Ternary alloy on the simple cubic lattice: how to share the energy among clusters

The infinite simple cubic lattice consists of the integer points (x, y, z), with metric R² = x² + y² + z². Each site holds an atom X, Y or Z. An X or Y has the energy −μ, and a pair of them has V, labelled by its symmetry class and species. Z has no energy.

class | R² | example | pairs per site
1 | 1 | (0,0,0) to (1,0,0) | 3
3 | 3 | (0,0,0) to (1,1,1) | 4

Bound the ground-state energy per site, E₀, for (V₁_XX, V₁_YY, V₁_XY, V₃_XX, V₃_YY, V₃_XY, μ_X, μ_Y) = (3, −2, 1, −3, 2, 2, 8, 12), (3, 2, 3, 3, −2, −3, 18, 4) and (8, 2, 2, −2, 2, 1, 3, 8).

With θ and P the fractions of sites and of ordered pairs that hold those species, the energy per site is E = 3V₁_XX P₁_XX + 3V₁_YY P₁_YY + 6V₁_XY P₁_XY + 4V₃_XX P₃_XX + 4V₃_YY P₃_YY + 8V₃_XY P₃_XY − μ_X θ_X − μ_Y θ_Y. If a cluster's energy ε averages to E over its symmetry images, then E₀ ≥ min ε. Equal shares divide each coefficient by the number of such terms in the cluster. Optimized shares, from a linear program, move weight between terms that are congruent under the lattice's symmetries. Consistent marginals also allow differences of congruent products that are not in H, which average to zero too. Every bound is checked exactly on all states. The clusters need not be nested, and a site's letter also stands for its value.

sites | cluster | terms in θ_X, θ_Y, P₁_XX, P₁_YY, P₁_XY, P₃_XX, P₃_YY, P₃_XY | states up to symmetry
4 | a (0,0,0), b (1,1,0), c (0,0,1), d (1,1,1) | 4, 4, 2, 2, 4, 2, 2, 4 | 27
6 | a (0,0,0), b (0,1,0), c (1,1,0), d (0,0,1), e (1,0,1), f (1,1,1) | 6, 6, 6, 6, 12, 3, 3, 6 | 92
8 | a (0,0,0), b (1,0,0), c (0,1,0), d (1,1,0), e (0,0,1), f (1,0,1), g (0,1,1), k (1,1,1) | 8, 8, 12, 12, 24, 4, 4, 8 | 267

The 4-site cluster can be checked by hand. The table below lists its states up to symmetry, with their sums of the terms in θ_X, θ_Y, P₁_XX, P₁_YY, P₁_XY, P₃_XX, P₃_YY, P₃_XY, and their energies.
For (3, −2, 1, −3, 2, 2, 8, 12), equal shares for (θ_X, θ_Y, P₁_XX, P₁_YY, P₁_XY, P₃_XX, P₃_YY, P₃_XY) are (−2, −3, 9/2, −3, 3/2, −6, 4, 4), which gives ε₁ ≥ −23/2.
For (3, 2, 3, 3, −2, −3, 18, 4), equal shares are (−9/2, −1, 9/2, 3, 9/2, 6, −4, −6), which gives ε₂ ≥ −31/2.
For (8, 2, 2, −2, 2, 1, 3, 8), equal shares are (−3/4, −2, 12, 3, 3, −4, 4, 2), which gives ε₃ ≥ −11/2.

abcd | sums of its terms | 2ε₁ | 2ε₂ | 4ε₃
ZZZZ | 0, 0, 0, 0, 0, 0, 0, 0 | 0 | 0 | 0
ZZZX | 1, 0, 0, 0, 0, 0, 0, 0 | −4 | −9 | −3
ZZZY | 0, 1, 0, 0, 0, 0, 0, 0 | −6 | −2 | −8
ZZXX | 2, 0, 0, 0, 0, 0, 0, 0 | −8 | −18 | −6
ZZXY | 1, 1, 0, 0, 0, 0, 0, 0 | −10 | −11 | −11
ZZYY | 0, 2, 0, 0, 0, 0, 0, 0 | −12 | −4 | −16
ZXZX | 2, 0, 1, 0, 0, 0, 0, 0 | 1 | −9 | 42
ZXZY | 1, 1, 0, 0, 1, 0, 0, 0 | −7 | −2 | 1
ZXXZ | 2, 0, 0, 0, 0, 1, 0, 0 | −20 | −6 | −22
ZXXX | 3, 0, 1, 0, 0, 1, 0, 0 | −15 | −6 | 23
ZXXY | 2, 1, 0, 0, 1, 1, 0, 0 | −23 | 1 | −18
ZXYZ | 1, 1, 0, 0, 0, 0, 0, 1 | −2 | −23 | −3
ZXYX | 2, 1, 1, 0, 0, 0, 0, 1 | 3 | −23 | 42
ZXYY | 1, 2, 0, 0, 1, 0, 0, 1 | −5 | −16 | 1
ZYZY | 0, 2, 0, 1, 0, 0, 0, 0 | −18 | 2 | −4
ZYXX | 2, 1, 0, 0, 1, 0, 0, 1 | −3 | −23 | 6
ZYXY | 1, 2, 0, 1, 0, 0, 0, 1 | −14 | −19 | 1
ZYYZ | 0, 2, 0, 0, 0, 0, 1, 0 | −4 | −12 | 0
ZYYX | 1, 2, 0, 0, 1, 0, 1, 0 | −5 | −12 | 9
ZYYY | 0, 3, 0, 1, 0, 0, 1, 0 | −16 | −8 | 4
XXXX | 4, 0, 2, 0, 0, 2, 0, 0 | −22 | 6 | 52
XXXY | 3, 1, 1, 0, 1, 1, 0, 1 | −10 | −11 | 35
XXYY | 2, 2, 0, 0, 2, 0, 0, 2 | 2 | −28 | 18
XYXY | 2, 2, 1, 1, 0, 0, 0, 2 | −1 | −31 | 54
XYYX | 2, 2, 0, 0, 2, 1, 1, 0 | −18 | 0 | 2
XYYY | 1, 3, 0, 1, 1, 0, 1, 1 | −9 | −20 | 21
YYYY | 0, 4, 0, 2, 0, 0, 2, 0 | −20 | −12 | 24

For (3, −2, 1, −3, 2, 2, 8, 12), take species Y at (0,0,0); species Z at (1,1,1); otherwise species X, with periods (2,0,0), (0,2,0), (0,0,2) (8-site cell). Its moments (θ_X, θ_Y, P₁_XX, P₁_YY, P₁_XY, P₃_XX, P₃_YY, P₃_XY) are (3/4, 1/8, 1/2, 0, 1/8, 3/4, 0, 0), so E₀ ≤ −45/4. The table gives a lowest state of each cluster under equal shares, and its lower bounds. Gaps, in brackets, are relative to the ordering energy (a uniformly random configuration’s energy minus this one’s), −13/3 + 45/4 = 83/12. Optimized shares and consistent marginals gain nothing on these clusters.

sites | lowest state | equal
4 | ZXXY | −23/2 (3.6%)
6 | ZXXXXY | −34/3 (1.2%)
8 | ZXXXXXXY | −45/4

So E₀ = −45/4.

For (3, 2, 3, 3, −2, −3, 18, 4), take species Y where z ≡ 0 mod 2; otherwise species X (2-site cell). Its moments are (1/2, 1/2, 1/3, 1/3, 1/6, 0, 0, 1/2), so E₀ ≤ −15. Gaps, in brackets, are relative to the ordering energy, −53/9 + 15 = 82/9. Optimized shares and consistent marginals gain nothing on these clusters.

sites | lowest state | equal
4 | XYXY | −31/2 (5.5%)
6 | XXXYYY | −15
8 | XXXXYYYY | −15

So E₀ = −15.

For (8, 2, 2, −2, 2, 1, 3, 8), take species X at (0,0,0), (1,1,1); species Y at (1,0,0), (0,1,0), (0,0,1); otherwise species Z, with periods (2,0,0), (0,2,0), (0,0,2) (8-site cell). Its moments are (1/4, 3/8, 0, 0, 1/8, 1/4, 0, 0), so E₀ ≤ −17/4. Gaps, in brackets, are relative to the ordering energy, 17/9 + 17/4 = 221/36. Optimized shares and consistent marginals gain nothing on these clusters.

sites | lowest state | equal
4 | ZXXZ | −11/2 (20%)
6 | ZXZYXY | −13/3 (1.4%)
8 | ZXYZYZXY | −17/4

So E₀ = −17/4.

The linear programs for the two largest clusters took 0.04 s on 6 sites and 0.08 s on 8 sites.